Error bounds on the C–H spin correlation in HCBr

HCBr lies in the yz plane, with z pointing from C to Br and H on the +y side. It has C–H = 1.12 Å, C–Br = 1.87 Å and ∠HCBr = 101°. Ĥ is the Coulomb Hamiltonian of 12 electrons (30 more are frozen) in 9 orbitals: 12a′² 13a′² 14a′² 15a′² 5a″² 16a′² of Hartree–Fock (RHF) in cc-pVDZ, and the 3 virtual combinations closest to the STO-3G space. Its rounded integrals define a finite-basis problem, not the continuum one. Energies are in mEh, with totals counted from E(RHF) = −2610.707 Eh. The Fock levels are 12a′ −1087 (72% on Br), 13a′ −833 (46% on C), 14a′ −566 (43% on C), 15a′ −473 (64% on Br), 5a″ −457 (91% on Br), 16a′ −376 (49% on Br), 6a″ 127 (91% on C), 17a′ 304 (59% on C) and 18a′ 561 (53% on H). Percentages are uncertified weights of orbitals on atoms and, below, of vectors in excitations i → a of the RHF determinant (only the largest are listed).

ψ is the lowest of 1316 ¹A′ states (in Cs), and A is the C–H spin correlation, the scalar product of the valence spins on the two atoms. Operators are projected on these states. Atomic orbitals are the valence STO-3G functions, projected on the active orbitals and Löwdin-orthogonalized. Enclose ⟨A⟩ in ψ from the means E, a and standard deviations σ, Δ of Ĥ, A in trial states φ: the normalized Møller–Plesset wavefunctions through a given order. A sharp floor under the second level may be used. Bounds are rounded outwards. Widths are taken from the printed bounds; other table entries, intermediate steps and diagnostics use unrounded values.

As an exception, ratios quoted in the text come from the printed numbers. Bounds on sin θ and the margin after ± are rounded up, and the worst-case cos θ down.

On the ¹A′ states, verified factorizations give A₋ = −1.25 ≤ A ≤ A₊ = 0.5. The determinant's Δ² = 0.447² is 23% 13a′ 14a′ → 18a′², 17% 13a′² → 18a′² and 8.1% 14a′² → 18a′², and its σ² = 295² is 7.3% 13a′ 14a′ → 18a′², 6.8% 13a′² → 18a′² and 5.8% 14a′² → 18a′². The second ¹A′ level (73% 5a″ → 6a″), rounded down, is β = 191. A verified Cholesky factorization of Ĥ − β plus a rank-one term proves that only ψ lies below it (this step needs the whole matrix, and is not timed below).

Write ψ = φ cos θ + χ sin θ, with χ ⊥ φ. Any admixture of levels above β adds to the spread of φ's energy, so (Temple, Eckart) tan θ ≤ σ/(β − E), which for order 1 is 117.3/(191 + 55.3): at worst, sin θ = 0.430 and cos θ = 0.9028. If B ⪰ 0 has mean b in φ, Cauchy–Schwarz gives ⟨B⟩ ≥ ⟨ψ|B|φ⟩²/b ≥ (b cos θ − Δ sin θ)²/b for a positive bracket (Weinhold). Here a = −0.422 and Δ = 0.4632. For B = A + 1.25 the bracket is 0.828×0.9028 − 0.4632×0.430 = 0.548, so ⟨A⟩ ≥ −1.25 + 0.548²/0.828 ≈ −0.89. For B = 0.5 − A the bracket is 0.922×0.9028 − 0.4632×0.430 = 0.633, so ⟨A⟩ ≤ 0.5 − 0.633²/0.922 ≈ 0.07. Without Δ, the bound a ± (A₊ − A₋) sin θ = −0.422 ± 0.753 is 1.6 times as wide.

The same steps for each trial state, with the milliseconds taken to find it, give:
φ | dimension | ms | E | σ | a | Δ | sin θ ≤ | lower | upper
RHF | 1 | <0.1 | 0.0 | 295 | −0.371 | 0.447 | 0.840 | −1.24 | 0.49
order 1 | 106 | 2 | −55.3 | 117 | −0.422 | 0.463 | 0.430 | −0.89 | 0.07
order 2 | 891 | 3 | −64.0 | 62.3 | −0.441 | 0.471 | 0.238 | −0.69 | −0.18
order 3 | 1316 | 5 | −66.2 | 37.2 | −0.449 | 0.473 | 0.144 | −0.60 | −0.30
order 4 | 1316 | 6 | −66.9 | 23.9 | −0.453 | 0.475 | 0.0922 | −0.55 | −0.35
order 6 | 1316 | 10 | −67.3 | 10.5 | −0.455 | 0.476 | 0.0407 | −0.495 | −0.415
order 8 | 1316 | 13 | −67.4 | 5.10 | −0.455 | 0.476 | 0.0198 | −0.475 | −0.436

The RHF value, −0.3712, is first excluded by order 6, and order 8 proves that correlation in this space lowers ⟨A⟩ by 0.064 to 0.104. ⟨A⟩ is negative, as order 2 is the first to prove. The width at order 8 is 46% of 0.0844, the distance from RHF's −0.3712 to the uncertified true −0.4556.

Diagonalization (uncertified) gives E₀ = −67.38 and ⟨A⟩ = −0.4556, and locates the slack. For some of the trial states, the table compares the bound on sin θ that an exact E₀ would allow with the true value, and then shows what the error χ is made of and how much it changes ⟨A⟩:
φ | E − E₀ | Eckart's √((E − E₀)/(β − E₀)) | true sin θ | χ | unsigned cosine of χ and (A − a)φ | linear term, sin 2θ ⟨χ, Aφ⟩ | ⟨A⟩ − a
order 1 | 12 | 0.22 | 0.14 | 53% doubles | 0.25 | −0.032 | −0.034
order 2 | 3.3 | 0.12 | 0.077 | 62% doubles | 0.19 | −0.014 | −0.015
order 3 | 1.1 | 0.067 | 0.048 | 49% doubles | 0.14 | −0.0063 | −0.0065
order 4 | 0.43 | 0.041 | 0.029 | 65% doubles | 0.10 | −0.0029 | −0.0030
order 6 | 0.072 | 0.017 | 0.012 | 75% doubles | 0.056 | −0.00064 | −0.00065

At order 2, the bound on sin θ is 3.1 times the truth: it allows for an error only 258 above E₀, while the root-mean-square excitation is 810.

With order 8's sin θ ≤ 0.0198, other observables are bounded too:
observable | range | RHF | a | Δ | lower | upper
dipole moment μ_z, Σqz over all charges q, about the centre of nuclear charge (in D) | [−14.5, 51.3] | 0.15 | 0.66 | 5.99 | 0.42 | 0.92
kinetic energy, ½Σp² over the 12 active electrons (in Eh) | [20.8, 34.4] | 26.33 | 26.35 | 1.82 | 26.27 | 26.43

Varying ∠HCBr, with new orbitals, order 8 gives:
∠HCBr | β − E | σ | sin θ ≤ | range | a | Δ | lower | upper
90° | 259 | 5.08 | 0.0197 | [−1.25, 0.5] | −0.458 | 0.477 | −0.478 | −0.439
101° | 258 | 5.10 | 0.0198 | [−1.25, 0.5] | −0.455 | 0.476 | −0.475 | −0.436
120° | 240 | 7.64 | 0.0319 | [−1.25, 0.5] | −0.450 | 0.476 | −0.482 | −0.419
140° | 184 | 8.07 | 0.0439 | [−1.25, 0.5] | −0.444 | 0.476 | −0.488 | −0.401
160° | 127 | 7.23 | 0.0569 | [−1.25, 0.5] | −0.43 | 0.474 | −0.49 | −0.37